Borromean windows of AABC and its parts, in hollow wells

Particles move in the three-dimensional continuum at zero total momentum, with H = Σkᵢpᵢ² + gΣxᵢⱼ v(rᵢⱼ), p = −i∇ and v(r) = −r exp(−r). Here k = ħ²/2m is 1 for A, 1/2 for B and 1/3 for C, and x is 0.67 for AA, 1 for AB, 0.89 for AC and 0 for BC. Like particles are bosons. For AAB, AAC, ABC and AABC, numbered as written, bound the critical g above which H has negative spectrum. Which can be bound while none of their parts is?

Bounds are rounded outwards (lower ones down, upper ones up), which can only narrow a proved window. The table's ratios come from the printed bounds, and are also rounded outwards.

Counting nodes at zero energy shows that p² + gv first binds at g₀ ∈ [0.67668, 0.67669]. So a pair binds at g₀(kᵢ + kⱼ)/x, which is in [2.0199, 2.0200] for AA, [1.0150, 1.0151] for AB and [1.0137, 1.0138] for AC.
If the kinetic energy T is at least Σaᵢⱼpᵢⱼ², with each pᵢⱼ conjugate to rᵢⱼ, then H ≥ 0 for g ≤ g₀ min(a/x). The naive shares (kᵢ + kⱼ)/(number of bodies − 1) drop each pair's overall motion, and Hall and Post's (kᵢ + kⱼ)(mᵢ + mⱼ)/Σm do not. Better still, take a simplex with squared edges Dᵢⱼ, put (Dⱼₗ − Dᵢₗ)/2Dᵢⱼ of each spectator's pₗ into pᵢⱼ, match T whenever pᵢ = −pⱼ and the rest vanish, and tune D until a is nearly proportional to x. Shares and their equations are exact rationals, used unrounded, and decimals of a/x are rounded down. In the other direction, a trial state has negative energy above g = ⟨T⟩/⟨−Σxv⟩.

AAB. For AA and AB, the naive a/x = (1.492, 3/4) gives 0.5075, and Hall and Post's (1.492, 9/8) gives 0.7612. Edges D₁₂ = 41 and D₁₃ = 29 give p₁₂ = (p₁ − p₂)/2 and p₁₃ = (p₁ − p₃)/2 − (6/29)p₂. Matching needs
a₁₂ + 0.9994 a₁₃ ≈ 2
(1/4) a₁₂ + 1.0859 a₁₃ ≈ 1.5
so T ≈ 0.8046 p₁₂² + 1.196 (p₁₃² + p₂₃²). Now a/x ≥ (1.200, 1.196), and nothing binds up to 0.8093. A Gaussian with ⟨r²⟩ ≈ (42.6, 30.5) has ⟨T⟩ ≤ 0.2189 and ⟨Σxv⟩ ≤ −0.1829, so its energy is negative from g = 1.1969.

AAC. For AA and AC, the naive a/x = (1.492, 0.7490) gives 0.5068, and Hall and Post's (1.194, 1.198) gives 0.8079. Edges D₁₂ = 42 and D₁₃ = 28 give p₁₂ = (p₁ − p₂)/2 and p₁₃ = (p₁ − p₃)/2 − (1/4)p₂. Matching needs
a₁₂ + (9/8) a₁₃ = 2
(1/4) a₁₂ + (17/16) a₁₃ = 4/3
so T = (4/5) p₁₂² + (16/15) (p₁₃² + p₂₃²). Now a/x ≥ (1.194, 1.198), and nothing binds up to 0.8079. A Gaussian with ⟨r²⟩ ≈ (44.4, 30.1) has ⟨T⟩ ≤ 0.1999 and ⟨Σxv⟩ ≤ −0.1668, so its energy is negative from g = 1.1985.

ABC. For AB and AC, the naive a/x = (3/4, 0.7490) gives 0.5068, and Hall and Post's (3/4, 0.9987) gives 0.5075. Edges D₁₂ = 37, D₁₃ = 33 and D₂₃ = 41 give p₁₂ = (p₁ − p₂)/2 + (4/37)p₃, p₁₃ = (p₁ − p₃)/2 + (2/33)p₂ and p₂₃ = (p₂ − p₃)/2 − (2/41)p₁. Matching needs
a₁₂ + 0.1931 a₁₃ + 0.3012 a₂₃ ≈ 1.5
0.1536 a₁₂ + a₁₃ + 0.2036 a₂₃ ≈ 1.333
0.3698 a₁₂ + 0.3143 a₁₃ + a₂₃ ≈ 0.8333
so T ≈ 1.280 p₁₂² + 1.136 p₁₃² + 0.003017 p₂₃². Now a/x ≥ (1.279, 1.276), and nothing binds up to 0.8634. A Gaussian with ⟨r²⟩ ≈ (33.6, 31.3, 38.1) has ⟨T⟩ ≤ 0.1675 and ⟨Σxv⟩ ≤ −0.1312, so its energy is negative from g = 1.2767.

AABC. For AA, AB and AC, the naive a/x = (0.9950, 1/2, 0.4993) gives 0.3378, and Hall and Post's (0.8528, 9/14, 0.8560) gives 0.4350. Edges D₁₂ = 101, D₁₃ = 85, D₁₄ = 78 and D₃₄ = 79 give p₁₂ = (p₁ − p₂)/2, p₁₃ = (p₁ − p₃)/2 − (8/85)p₂ + (1/170)p₄, p₁₄ = (p₁ − p₄)/2 − (23/156)p₂ − (1/26)p₃ and p₃₄ = (p₃ − p₄)/2 − (7/158)(p₁ + p₂). Matching needs
a₁₂ + 0.7060 a₁₃ + 0.8383 a₁₄ ≈ 2
(1/4) a₁₂ + 1.1647 a₁₃ + 0.3018 a₁₄ + 0.2963 a₃₄ ≈ 1.5
(1/4) a₁₂ + 0.2542 a₁₃ + 1.1243 a₁₄ + 0.2077 a₃₄ ≈ 1.333
0.5118 a₁₃ + 0.4260 a₁₄ + a₃₄ ≈ 0.8333
so T ≈ 0.6436 p₁₂² + 0.9340 (p₁₃² + p₂₃²) + 0.8315 (p₁₄² + p₂₄²) + 0.001049 p₃₄². Now a/x ≥ (0.9605, 0.9339, 0.9342), and nothing binds up to 0.6319. A Gaussian with ⟨r²⟩ ≈ (39.1, 32.7, 30.6, 30.7) has ⟨T⟩ ≤ 0.2881 and ⟨Σxv⟩ ≤ −0.3078, so its energy is negative from g = 0.9360.

Sums of correlated Gaussians (their number and time in brackets) give upper bounds. The last column is the critical g relative to the g at which one of the cluster's pairs first binds, so it is at most 1.
cluster | critical g ≥ | ≤, small basis | ≤, large basis | ratio
AAB | 0.8093 | 0.9512 (8, 0.2 s) | 0.9452 (32, 2.2 s) | [0.797, 0.932]
AAC | 0.8079 | 0.9517 (8, 0.2 s) | 0.9458 (32, 1.7 s) | [0.796, 0.934]
ABC | 0.8634 | 0.9881 (8, 0.1 s) | 0.9713 (32, 0.9 s) | [0.851, 0.959]
AABC | 0.6319 | 0.7966 (10, 0.5 s) | 0.7908 (48, 8.6 s) | [0.623, 0.781]
AAB is bound with no bound part for 0.9452 < g ≤ 1.0150. AAC is bound with no bound part for 0.9458 < g ≤ 1.0137. ABC is bound with no bound part for 0.9713 < g ≤ 1.0137. AABC is bound with no bound part for 0.7908 < g ≤ 0.8079.